5-state Potts model on the diamond lattice, with J₁, J₂ and J₃

The infinite diamond lattice has sites (0,0,0), (1,1,1), repeated with periods (2,2,0), (2,0,2) and (0,2,2), with metric R² = x² + y² + z². Each site has one of 5 colours s, and H = Σ J δ(sᵢ, sⱼ), counting each pair once, with couplings labelled by symmetry class.

class | R² | example | pairs per site
1 | 3 | (0,0,0) to (1,1,1) | 2
2 | 8 | (0,0,0) to (2,2,0) | 6
3 | 11 | (0,0,0) to (−3,1,1) | 6

Bound the ground-state energy per site, E₀, for (J₁, J₂, J₃) = (−12, 2, 1), (5, 2, −3), (5, −1, −2), (5, 2, −1), (−3, 1, 1) and (3, 1, 1).

With spatial averages P = ⟨δ(sᵢ, sⱼ)⟩, the energy per site is E = 2J₁P₁ + 6J₂P₂ + 6J₃P₃. An inequality that holds in every state of a small cluster can be averaged over all the cluster's symmetry images. That makes it a linear constraint on these moments in any configuration, periodic or not. Below, a, b, c, … are the values on a cluster's sites, in order, and brackets give the classes of their pairs. Each step adds a constraint that the last optimum violates, and minimizes E again. The steps were picked from a wider search, with the final certificate known.

For (−12, 2, 1), E = −24P₁ + 12P₂ + 6P₃. Term by term, E ≥ −24 at the moments (P₁, P₂, P₃) = (1, 0, 0).
On the triangle a (0,0,0), b (2,2,0), c (1,1,1) [ac, bc in class 1; ab in 2], weights 1, 1, −1 give ⟨Σ N²⟩ = 3 − 4P₁ + 2P₂ ≥ 1, or L₁ = 1 − 2P₁ + P₂ ≥ 0. Here N is the total weight of the sites of one colour, and 5 integers with a given sum have the least Σ N² when as equal as possible. It was −1 at the last optimum; now linear programming gives E ≥ −12 at (1, 1, 0).
On the tetrahedron a (0,0,0), b (2,2,0), c (3,−1,1), d (1,1,1) [ad, bd in 1; ab, cd in 2; ac, bc in 3], weights 1, 1, 1, −1 give ⟨Σ N²⟩ = 4 − 4P₁ + 4P₃ ≥ 1+1, or L₂ = 1 − 2P₁ + 2P₃ ≥ 0. It was −1, but (1/2, 0, 0) still reaches −12.
On the tetrahedron a (0,0,0), b (2,2,0), c (1,1,1), d (2,0,2) [ac, bc, cd in 1; ab, ad, bd in 2], weights 1, 1, −1, 1 give ⟨Σ N²⟩ = 4 − 6P₁ + 6P₂ ≥ 1+1, or L₃ = 1 − 3P₁ + 3P₂ ≥ 0. It was −1/2; now E ≥ −11 at (2/3, 1/3, 1/6).
On the centred tetrahedron a (0,0,0), b (2,2,0), c (1,1,1), d (2,0,2), e (0,2,2) [ac, bc, cd, ce in 1; ab, ad, ae, bd, be, de in 2], weights 1, 1, −2, 1, 1 give ⟨Σ N²⟩ = 8 − 16P₁ + 12P₂ ≥ 1+1, or L₄ = 3 − 8P₁ + 6P₂ ≥ 0. It was −1/3; now E ≥ −21/2 at (3/4, 1/2, 1/4).
The certificate is E + 21/2 = 3L₁ + 3L₂ + (3/2)L₄, in which no term is negative. From above, a search of periodic cells suggests colour 1 where x + y − z ≡ 0, 1 mod 8; otherwise colour 2 (4-site cell). Per cell 6 of 8, 12 of 24 and 6 of 24 pairs are alike, which matches the optimum, so E₀ = −21/2.
Relative to the ordering energy (a uniformly random configuration’s energy minus this one’s), −6/5 + 21/2 = 93/10, the gap went 145%, 16%, 16%, 5.4%, 0, and dropping one constraint reopens it to 5.4% (L₁), 16% (L₂) or 5.4% (L₄). For general couplings the multipliers are −3J₁ − 12J₂ − 9J₃ on L₁, 3J₃ on L₂ and (J₁ + 6J₂ + 3J₃)/2 on L₄. Varying J₂ alone, the proof holds for 3/2 ≤ J₂ ≤ 9/4. Above 9/4 the structure is beaten by colour 1 at (0,0,0), (1,1,1); colour 2 at (0,2,2), (1,3,3); colour 3 at (2,2,0), (3,3,1); otherwise colour 4, with periods (2,0,2), (2,4,−2), (−2,4,2) (8-site cell), with moments (1/2, 1/6, 0).

For (5, 2, −3), E = 10P₁ + 12P₂ − 18P₃. With L₁ to L₄, E ≥ −18 at (0, 0, 1).
On (0,0,0), (2,2,0), (3,−1,1) [ab in 2; ac, bc in 3], weights 1, 1, −1 give ⟨Σ N²⟩ = 3 + 2P₂ − 4P₃ ≥ 1, or L₅ = 1 + P₂ − 2P₃ ≥ 0. It was −1; now E ≥ −9 at (0, 0, 1/2).
On the tetrahedron a (3,1,−1), b (2,−2,0), c (0,0,0), d (2,0,2) [bc, bd, cd in 2; ab, ac, ad in 3], weights −1, 1, 1, 1 give ⟨Σ N²⟩ = 4 + 6P₂ − 6P₃ ≥ 1+1, or L₆ = 1 + 3P₂ − 3P₃ ≥ 0. It was −1/2; now E ≥ −8 at (0, 1/3, 2/3).
On the sites of L₂, weights 1, 1, −1, 1 give ⟨Σ N²⟩ = 4 + 4P₁ − 4P₃ ≥ 1+1, or L₇ = 1 + 2P₁ − 2P₃ ≥ 0. It was −1/3; now E ≥ −7 at (0, 1/6, 1/2).
The certificate is E + 7 = 4L₆ + 3L₇ + 4P₁. Take colour 1 at (0,0,0), (1,5,1); colour 2 at (2,2,0), (1,3,3); colour 3 at (3,3,1), (0,2,2); otherwise colour 4, with periods (2,0,2), (2,4,−2), (−2,4,2) (8-site cell). Per cell 0 of 16, 8 of 48 and 24 of 48 pairs are alike, which matches the optimum, so E₀ = −7.
Relative to the ordering energy, 4/5 + 7 = 39/5, the gap went 141%, 26%, 13%, 0, and dropping one constraint reopens it to 26% (L₆) or 13% (L₇). The simpler choice of colour 1 where x + y − z ≡ 0, 5 mod 8; otherwise colour 2 (4-site cell) has moments (1/4, 1/2, 3/4), so the certificate's nonzero terms are L₆ = 1/4 and P₁ = 1/4, and it lies 4·(1/4) + 4·(1/4) = 2 above the lower bound.

For (5, −1, −2), E = 10P₁ − 6P₂ − 12P₃. With L₁ to L₇, E ≥ −13 at (1/2, 1, 1).
On (0,0,0), (−2,2,0), (1,1,1) [ac in 1; ab in 2; bc in 3], weights 1, −1, 1 give ⟨Σ N²⟩ = 3 + 2P₁ − 2P₂ − 2P₃ ≥ 1, or L₈ = 1 + P₁ − P₂ − P₃ ≥ 0. It was −1/2; now E ≥ −19/2 at (1/4, 1/2, 3/4).
The certificate is E + 19/2 = L₅ + (3/2)L₇ + 7L₈. Take colour 1 where x + y − z ≡ 0, 5 mod 8; otherwise colour 2 (4-site cell). Per cell 2 of 8, 12 of 24 and 18 of 24 pairs are alike, which matches the optimum, so E₀ = −19/2.
Relative to the ordering energy, −8/5 + 19/2 = 79/10, the gap went 44%, 0, and dropping one constraint reopens it to 2.1% (L₅), 6.3% (L₇) or 44% (L₈). As P₁ = 1/4 − (1/2)L₅ + (3/4)L₇ − (1/2)L₈, any configuration within ε of E₀ has 1/4 − (1/2)ε ≤ P₁ ≤ 1/4 + (1/2)ε.

For (5, 2, −1), E = 10P₁ + 12P₂ − 6P₃. With L₁ to L₈, E ≥ −2 at (0, 0, 1/3).
The certificate is E + 2 = 2L₆ + 10P₁ + 6P₂. Take colour 1 where 2x + z ≡ 0 mod 5; colour 2 for 2; colour 3 for 1; colour 4 for 3; otherwise colour 5 (10-site cell). Per cell 0 of 20, 0 of 60 and 20 of 60 pairs are alike, which matches the optimum, so E₀ = −2.
Relative to the ordering energy, 16/5 + 2 = 26/5, dropping one constraint reopens the gap to 19% (L₆). For general couplings the multipliers are −2J₃ on L₆, 2J₁ on P₁ and 6J₂ + 6J₃ on P₂. Varying J₂ alone, the proof holds for J₂ ≥ 1. Below 1 the structure is beaten by colour 1 at (0,0,0), (1,5,1); colour 2 at (2,2,0), (1,3,3); colour 3 at (3,3,1), (0,2,2); otherwise colour 4, with periods (2,0,2), (2,4,−2), (−2,4,2) (8-site cell), with moments (0, 1/6, 1/2).

For (−3, 1, 1), E = −6P₁ + 6P₂ + 6P₃. With L₁ to L₈, E ≥ −2 at (1/2, 1/6, 0).
The certificate is E + 2 = 2L₃ + 6P₃. Take colour 1 at (0,0,0), (1,1,1); colour 2 at (0,2,2), (1,3,3); colour 3 at (2,2,0), (3,3,1); otherwise colour 4, with periods (2,0,2), (2,4,−2), (−2,4,2) (8-site cell). Per cell 8 of 16, 8 of 48 and 0 of 48 pairs are alike, which matches the optimum, so E₀ = −2.
Relative to the ordering energy, 6/5 + 2 = 16/5, dropping one constraint reopens the gap to 7.8% (L₃). The simpler choice of colour 1 where x − z ≡ 0 mod 3; colour 2 for 1; otherwise colour 3 (6-site cell) has moments (1/2, 1/6, 1/6), so the certificate's nonzero term is P₃ = 1/6, and it lies 6·(1/6) = 1 above the lower bound.

For (3, 1, 1), E = 6P₁ + 6P₂ + 6P₃. With L₁ to L₈, E ≥ 0 at (0, 0, 0).
On a (1,−1,−1), b (3,1,−1), c (0,0,0), d (2,2,0), e (3,−1,1), f (2,0,2) [ac, bd, ef in 1; ab, ae, be, cd, cf, df in 2; ad, af, bc, bf, ce, de in 3], unit weights give ⟨Σ N²⟩ = 6 + 6P₁ + 12P₂ + 12P₃ ≥ 4+1+1+1+1, or L₉ = −1 + 3P₁ + 6P₂ + 6P₃ ≥ 0. It was −1; now E ≥ 1 at (0, 0, 1/6).
On a (1,−1,−1), b (3,1,−1), c (0,0,0), d (2,2,0), e (3,−1,1), f (1,1,1), g (2,0,2) [ac, bd, cf, df, eg, fg in 1; ab, ae, af, be, bf, cd, cg, dg, ef in 2; ad, ag, bc, bg, ce, de in 3], unit weights give ⟨Σ N²⟩ = 7 + 12P₁ + 18P₂ + 12P₃ ≥ 4+4+1+1+1, or L₁₀ = −2 + 6P₁ + 9P₂ + 6P₃ ≥ 0. It was −1; now E ≥ 4/3 at (0, 2/9, 0).
The certificate is E − 4/3 = (2/3)L₁₀ + 2P₁ + 2P₃. Take colour 1 at (0,0,0); colour 2 at (2,2,0); colour 3 at (3,1,3), (1,3,3); colour 4 at (2,0,2), (0,2,2); otherwise colour 5, with periods (4,0,0), (0,4,0), (0,0,4) (8-site cell). Per cell 0 of 16, 12 of 48 and 0 of 48 pairs are alike, and the moments are (0, 1/4, 0), so 4/3 ≤ E₀ ≤ 3/2. The gap, (2/3)·(1/4) = 1/6, comes from L₁₀ = 1/4. The search did not close it.
Relative to the ordering energy, 18/5 − 3/2 = 21/10, the gap went 71%, 24%, 7.9%, and dropping one constraint widens it to 24% (L₁₀). The simpler choice of colour 1 where x − z ≡ 0 mod 3; colour 2 for 1; otherwise colour 3 (6-site cell) has moments (1/2, 1/6, 1/6), so the certificate's nonzero terms are L₁₀ = 7/2, P₁ = 1/2 and P₃ = 1/6, and it lies (2/3)·(7/2) + 2·(1/2) + 2·(1/6) = 11/3 above the lower bound.

The searches whose results were kept took 0.3 s.